Limits on short-range order in an alloy on the hcp lattice

The infinite hcp lattice consists of the integer points (x, y, z) with x − y ≡ 0 mod 3 for even z and x − y ≡ 1 mod 3 for odd z, with metric R² = x² + xy + y² + 2z². A fraction θ of the sites hold solute atoms (n = 1), and the rest host atoms (n = 0). Each symmetry class of pairs has a mean P = ⟨nᵢnⱼ⟩ and a Warren–Cowley parameter α = (P − θ²)/(θ − θ²).

class | R² | example | pairs per site
1 | 3 | (0,0,0) to (1,1,0), Δz = 0 | 3
1′ | 3 | (0,0,0) to (1,0,1), Δz = ±1 | 3

Bound α₁′ from both sides, over all arrangements with (θ, α₁) = (1/2, 0.8), (2/5, −0.1), (2/5, 0.5), (1/3, −0.25) or (2/5, 0.1).

An inequality that holds in every state of a small cluster can be averaged over all the cluster's symmetry images. That makes it a linear constraint on the moments (θ, P₁, P₁′) in any configuration, periodic or not. Below, a, b, c, … are the values on a cluster's sites, in order, and brackets give the classes of their pairs. Coexisting domains of periodic structures attain any weighted mean of their moments.

For (1/2, 0.8), P = (1 + α)/4.
On the equilateral triangle a (0,0,0), b (1,1,0), c (−1,2,0) [all pairs in class 1], the integer N = a+b+c has ⟨N⟩ = 3θ and ⟨N²⟩ = 3θ + 6P₁, so (N−1)(N−2) ≥ 0 gives L₁ = 1 − 3θ + 3P₁ ≥ 0.
P₁ = (3θ + L₁ − 1)/3 ≥ 1/6, so α₁ ≥ −1/3. Let I be solute atoms only where x + y + z ≡ 0 mod 2 (4-site cell, space group Pmmn), with moments (1/2, 1/6, 1/3). Pure I attains it.
On (0,0,0), (1,1,0) [in class 1], L₂ = ⟨a(1−b)⟩ = θ − P₁ ≥ 0.
P₁ = θ − L₂ ≤ 1/2, so α₁ ≤ 1. Let II be the pure host, with moments (0, 0, 0). Let III be the pure solute, with moments (1, 1, 1). The mixture (1/2) II + (1/2) III attains it.

Now fix α₁ = 0.8, so that P₁ = 9/20.
On the equilateral triangle a (0,0,0), b (1,1,0), c (1,0,1) [ab in class 1; ac, bc in 1′], (a+b+c−1)(a+b+c−2) ≥ 0 gives L₃ = 1 − 3θ + P₁ + 2P₁′ ≥ 0.
P₁′ = (3θ + L₃ − 1 − P₁)/2 ≥ 1/40, so α₁′ ≥ −9/10. Let IV be solute atoms only where x + y ≡ 0 mod 2 (4-site cell, B19 order), with moments (1/2, 1/6, 1/6). Let V be solute atoms only where z ≡ 1 mod 2 (2-site cell, space group P-6m2), with moments (1/2, 1/2, 0). The mixture (3/20) IV + (17/20) V attains it.
On the sites of L₃, (a+b−c)(a+b−c−1) ≥ 0 gives L₄ = θ + P₁ − 2P₁′ ≥ 0.
P₁′ = (θ + P₁ − L₄)/2 ≤ 19/40, so α₁′ ≤ 9/10. The mixture (17/40) II + (3/20) I + (17/40) III attains it. These bounds on α₁′ span 90% of a lone pair's range, −1 to 1.

For (2/5, −0.1), P = (4 + 6α)/25, so P₁ = 17/125.
On the regular tetrahedron a (2,−1,0), b (0,0,0), c (1,1,0), d (1,0,1) [ab, ac, bc in 1; ad, bd, cd in 1′], N = a+b+c+d has ⟨N⟩ = 4θ and ⟨N²⟩ = 4θ + 6P₁ + 6P₁′, so (N−1)(N−2) ≥ 0 gives L₅ = 1 − 4θ + 3P₁ + 3P₁′ ≥ 0.
P₁′ = (4θ + L₅ − 1 − 3P₁)/3 ≥ 8/125, so α₁′ ≥ −2/5. Let VI be solute atoms only where x ≡ 0 mod 3 (6-site cell, space group Cmcm), with moments (1/3, 0, 1/9). Let VII be solute atoms only where 2x − 5y ≡ 0, 3, 11, 14, 15, 23 mod 24 (16-site cell, space group Cmcm), with moments (3/8, 1/6, 0). The mixture (23/125) VI + (208/375) VII + (98/375) IV attains it.
P₁′ = (θ + P₁ − L₄)/2 ≤ 67/250, so α₁′ ≤ 9/20. The mixture (51/250) II + (99/125) I + (1/250) III attains it. These bounds on α₁′ span 51% of a lone pair's range, −2/3 to 1.

For (2/5, 0.5), P = (4 + 6α)/25, so P₁ = 7/25.
Trivially P₁′ ≥ 0, so α₁′ ≥ −2/3. Let VIII be solute atoms only at (0,−3,0), (1,−2,0), (−1,−1,0), (2,−1,0), (0,0,0), (3,0,0), (−2,1,0), (1,1,0), (−1,2,0), (−3,3,0), (−2,−3,1), (4,−3,1), (5,−2,1), (−3,−1,1), (5,1,1), (3,2,1), (1,3,1), (4,3,1), (−1,4,1), (2,4,1), (−3,5,1), (3,5,1), with periods (0,0,2), (9,0,0), (0,9,0) (54-site cell, space group P-62m), with moments (11/27, 13/54, 0). The mixture (1/15) II + (18/25) VIII + (16/75) V attains it.
P₁′ = (θ + P₁ − L₄)/2 ≤ 17/50, so α₁′ ≤ 3/4. The mixture (21/50) II + (9/25) I + (11/50) III attains it. These bounds on α₁′ span 85% of a lone pair's range, −2/3 to 1.

For (1/3, −0.25), P = (1 + 2α)/9, so P₁ = 1/18.
P₁′ = (4θ + L₅ − 1 − 3P₁)/3 ≥ 1/18, so α₁′ ≥ −1/4. Let IX be solute atoms only at (0,0,0), (0,2,1), with periods (0,0,2), (2,2,0), (−2,4,0) (8-site cell, D0₁₉ order), with moments (1/4, 0, 0). Let X be solute atoms only at (0,0,0), (3,0,0), (2,2,0), (1,4,0), (1,0,1), (4,0,1), (5,1,1), (0,2,1), with periods (0,0,2), (3,3,0), (−3,6,0) (18-site cell, space group Cmcm), with moments (4/9, 5/27, 2/27). The mixture (2/5) IX + (3/10) VI + (3/10) X attains it.
On the sites of L₅, N = a+b+c−d has ⟨N⟩ = 2θ and ⟨N²⟩ = 4θ + 6P₁ − 6P₁′, so N(N−1) ≥ 0 gives L₆ = θ + 3P₁ − 3P₁′ ≥ 0.
P₁′ = (θ + 3P₁ − L₆)/3 ≤ 1/6, so α₁′ ≤ 1/4. The mixture (1/6) II + (1/2) VI + (1/3) I attains it. These bounds on α₁′ span 33% of a lone pair's range, −1/2 to 1.

For (2/5, 0.1), P = (4 + 6α)/25, so P₁ = 23/125.
On a (2,−1,0), b (0,0,0), c (3,0,0), d (1,1,0), e (−1,2,0), f (2,2,0), g (0,3,0), k (3,−1,1), l (1,0,1), m (−1,1,1), o (2,1,1), p (0,2,1), r (1,3,1), add these lines, whose means follow the arrows:
  −2(k + m + r) − 3(a + b + c + e + f + g) − 4(d + l + o + p) → −40θ
  2(ab + cf + eg) + ad + bd + cd + de + df + dg + kl + ko + lm + mp + or + pr → 18P₁
  3(al + bl + co + ep + fo + gp) + 2(ak + bm + ck + dl + do + dp + em + fr + gr) → 36P₁′
Over 2¹³ states the least sum is −12, so L₇ = 6 − 20θ + 9P₁ + 18P₁′ ≥ 0.
P₁′ = (20θ + L₇ − 6 − 9P₁)/18 ≥ 43/2250, so α₁′ ≥ −317/540. Let XI be solute atoms only at (2,−1,0), (0,0,0), (3,0,0), (4,1,0), (2,2,0), (1,4,0), (7,0,1), (−4,1,1), (8,1,1), (0,2,1), (1,6,1), (0,8,1), with periods (0,0,2), (3,3,0), (−6,9,0) (30-site cell, space group Cmcm), with moments (2/5, 2/9, 0). The mixture (688/1375) VII + (12/55) XI + (387/1375) X only reaches −287/495.
P₁′ = (θ + P₁ − L₄)/2 ≤ 73/250, so α₁′ ≤ 11/20. The mixture (69/250) II + (81/125) I + (19/250) III attains it. These bounds on α₁′ span 68% of a lone pair's range, −2/3 to 1.

The searches whose results were kept took 2 s.